Randomly cut springs in a harmonic stacked kagome lattice: the zero-point energy

Atoms of mass 1 on the infinite stacked kagome lattice (kagome layers directly above one another) have one displacement x each. A site has 4 in-plane bonds and 2 interlayer bonds. A bond costs ½K(x_i − x_j)², with K = 1 (in-plane) and 1 (interlayer). Independently, with probability 1/2, each in-plane bond is removed.
Bound the quantum ground-state energy per atom, e, with ħ = 1.

Bounds and ranges, including those in percent, are rounded outwards (lower ends down, upper ends up). Gaps and other percentages come from the printed bounds.

Let ξ = 1 or 0 be the factor on an in-plane bond's stiffness, so that ξ_k = ⟨ξᵏ⟩ = 1/2 for every k ≥ 1. With D the force-constant matrix in mass-weighted coordinates, e = ½ tr √D per atom. This is 1.19186 to 1.19190 if every ξ = 1, and 0.63578 to 0.63708 if every ξ = 0. It is jointly concave in the ξ's and, as a trace norm, jointly convex in their square roots. By Jensen's inequality, the uniform crystal with ξ = 1/2 gives e ≤ 0.971, and that with ξ = 1/4 = ⟨√ξ⟩² gives e ≥ 0.832. Raising one ξ lowers D^(−1/2), and with it the slope of e in any other, so e is also concave in the probability. Two pure domains thus give e ≥ 1/2 × 1.19186 + 1/2 × 0.63578 ≥ 0.913.

At most μ₀ = 1 mode per atom can have ω > 0. The moments μ_k = tr Dᵏ per atom are sums over closed walks on the springs. Staying on one has the weight K(1/m_i + 1/m_j), and stepping to another at the same atom ±K/m. Using one in-plane bond j times brings a factor ξ_j:
μ₁ = 2 + 4ξ₁ = 4
μ₂ = 6 + 16ξ₁ + 8ξ₂ + 12ξ₁² = 21
μ₃ = 20 + 72ξ₁ + 48ξ₂ + 72ξ₁² + 16ξ₃ + 72ξ₁ξ₂ + 20ξ₁³ = 253/2
μ₄ = 70 + 320ξ₁ + 256ξ₂ + 464ξ₁² + 128ξ₃ + 576ξ₁ξ₂ + 160ξ₁³ + 32ξ₄ + 192ξ₁ξ₃ + 108ξ₂² + 280ξ₁²ξ₂ − 8ξ₁⁴ = 1655/2

Now 2e sums ω over the modes, and μ_k sums ω²ᵏ. By Hölder's inequality, e ≤ ½√(μ₀μ₁) ≤ 1.0000 and e ≥ ½√(μ₁³/μ₂) ≥ 0.8728. Polynomials that are nonnegative for ω ≥ 0 and have no odd power beyond ω, summed over the modes, do better:
(ω − 1.5)²(ω − 2.5)²(ω² + 8ω + 19.75) = ω⁶ − 20.75ω⁴ + 238.1875ω² − 480ω + 277.734375 ≥ 0, so 960e ≤ 277.734375μ₀ + 238.1875μ₁ − 20.75μ₂ + μ₃, or e ≤ 0.9597.
ω(ω − 2)²(ω − 2.5)²(404ω³ + 3636ω² + 11821ω + 14580) = 404ω⁸ − 8682ω⁶ + 72845.25ω⁴ − 360575ω² + 364500ω ≥ 0, so 729000e ≥ 360575μ₁ − 72845.25μ₂ + 8682μ₃ − 404μ₄, or e ≥ 0.9280.

Such polynomials with n double roots need the moments up to μ_2n, and the best roots are Gauss nodes. The moments are exact, from an expansion in the fluctuations of ξ with the listed number of terms.
n | μ_2n/μ_(2n−1) | terms | e ≥ | e ≤ | gap/upper bound | seconds from n − 1 to n
2 | 6.54 | 139 | 0.9318 | 0.9594 | 2.9% | 0.003
3 | 7.18 | 1167 | 0.9450 | 0.9543 | 0.97% | 0.007
4 | 7.55 | 9412 | 0.9491 | 0.9531 | 0.42% | 0.03
5 | 7.79 | 74578 | 0.95077 | 0.95268 | 0.20% | 0.3
6 | 7.96 | 584788 | 0.95149 | 0.95252 | 0.11% | 4
In all, 0.95149 ≤ e ≤ 0.95252.

The random mixture lies 4.0% to 4.3% above two pure domains. At other probabilities, with n = 5:
probability | μ₁ | μ₂ | e ≥ | e ≤ | excess over domains
0.1 | 5.6 | 37.32 | 1.14692 | 1.14788 | 0.92% to 1.03%
0.25 | 5 | 30.75 | 1.07727 | 1.07845 | 2.2% to 2.5%
0.75 | 3 | 12.75 | 0.8064 | 0.8104 | 3.9% to 4.6%
0.9 | 2.4 | 8.52 | 0.7066 | 0.7132 | 2.0% to 3.2%